Effective mass along ∇y from the ground state's density, in an orthorhombic lattice with space group Pmmn

In the infinite continuum, H = −∇² + (∇²√ρ)/√ρ has ground state √ρ, where

ρ = 1 − 0.3 C₁ + 0.4 C₂ − 0.4 C₃
C₁ = cos z
C₂ = sin x sin y
C₃ = sin x sin z

The coordinates are the phases of the reciprocal basis vectors, in which ∇² = ∂x² + 1.5∂y² + 2∂z². For small k along ∇y the lowest band is φ|k|². Bound φ = m/m*, which is also a mean-field condensate's superfluid fraction at this density.

Bounds are rounded outwards (lower ones down, upper ones up). Percentages come from the printed numbers.

For periodic u, the state √ρ exp(iκ(y + u)) has energy κ²J, where J = ⟨ρ|∇(y + u)|²⟩ is a mean over the cell. The best u is exact to order κ², so φ = min J/1.5. Subdividing the cell proves 0.09 ≤ ρ ≤ 1.91, so φ ≥ 0.09. By Cauchy–Schwarz, any conserved current also gives a lower bound. A uniform one gives φ ≥ 1/⟨1/ρ⟩ ≥ 0.82, and straight streamlines (Leggett) the mean of each line's harmonic mean, φ ≥ 0.95. At fixed y, ρ averages to 1, so no u(y) improves on φ ≤ 1.

Any u has a residual r = ∇·ρ∇(y + u), and correcting it would lower J by exactly ⟨r (−∇·ρ∇)⁻¹ r⟩. Replacing ρ there by its extremes puts the minimum between J − R/0.09 and J − R/1.91, where R = ⟨r (−∇²)⁻¹ r⟩. These six waves are needed, with −∇²f = tf:

wave | t | mean square
f₁ = sin x cos y | 2.5 | 1/4
f₂ = cos y sin z | 3.5 | 1/4
f₃ = sin x cos y cos z | 4.5 | 1/8
f₄ = sin 2y | 6 | 1/2
f₅ = cos 2x cos y sin z | 7.5 | 1/8
f₆ = cos 2x sin 2y | 10 | 1/4

∇y·∇C₁ = 0, ∇y·∇C₂ = 1.5 f₁ and ∇y·∇C₃ = 0. So u = 0 has r = 0.6 f₁ and R = 0.6²×(1/4)/2.5 ≈ 0.03600, giving 0.733 ≤ φ ≤ 0.988, which gains nothing from below. Next vary u in f₁.

−∇·(C₁∇f₁) = (5/2) f₃
−∇·(C₂∇f₁) = (3/4) f₄ − (5/4) f₆
−∇·(C₃∇f₁) = (3/4) f₂ − (7/4) f₅

With coefficient c₁, J = 1.5 − 0.3 c₁ + 0.625 c₁². Near its minimum, u = 0.24 f₁ has J ≈ 1.4640 and
r = 0.072 f₂ + 0.18 f₃ − 0.072 f₄ − 0.168 f₅ + 0.12 f₆.
Then R ≈ 0.00253 (its largest parts being 36% from f₃, 19% from f₅ and 17% from f₄), so 0.957 ≤ φ ≤ 0.976. The best u has the symmetry of ∇y·∇ρ, and all such waves up to a cutoff give:

symmetrized waves in u | J/1.5 ≤ | φ ≥ | φ ≤ | width/(1 − φ) | time
1 with t ≤ 2.5 | 0.977 | 0.957 | 0.976 | 72% | 0.8 ms
3 with t ≤ 4.5 | 0.976 | 0.964 | 0.975 | 42% | 1 ms
7 with t ≤ 9 | 0.9744 | 0.9699 | 0.9742 | 16% | 0.7 ms
16 with t ≤ 14.5 | 0.97391 | 0.97310 | 0.97387 | 2.9% | 0.7 ms
36 with t ≤ 24.5 | 0.97381 | 0.97366 | 0.97380 | 0.53% | 1 ms
82 with t ≤ 42 | 0.973782 | 0.973764 | 0.973781 | 0.065% | 2 ms
181 with t ≤ 72 | 0.9737782 | 0.9737764 | 0.9737781 | 0.0065% | 7 ms
401 with t ≤ 122.5 | 0.97377780 | 0.97377769 | 0.97377780 | 0.00042% | 9 ms

So 1.02692831 ≤ m*/m ≤ 1.02692844. Second order in ρ − 1 gives 1 − 0.03600/1.5, which is provably too high, by about 8.5% of 1 − φ. Along ∇x, φ lies in [0.9677, 0.9678], so that direction is heavier. Along ∇z, φ lies in [0.9216, 0.9217], so that direction is heavier.

Changing the modulation gives:

ρ | second order | certified φ
1 − 0.15 C₁ + 0.2 C₂ − 0.2 C₃ | 0.9940 | [0.9938, 0.9939]
1 + 0.4 C₂ − 0.4 C₃ | 0.9760 | [0.9746, 0.9747]
1 − 0.3 C₁ − 0.4 C₃ | 1 | 1
1 − 0.3 C₁ + 0.4 C₂ | 0.9760 | [0.9746, 0.9747]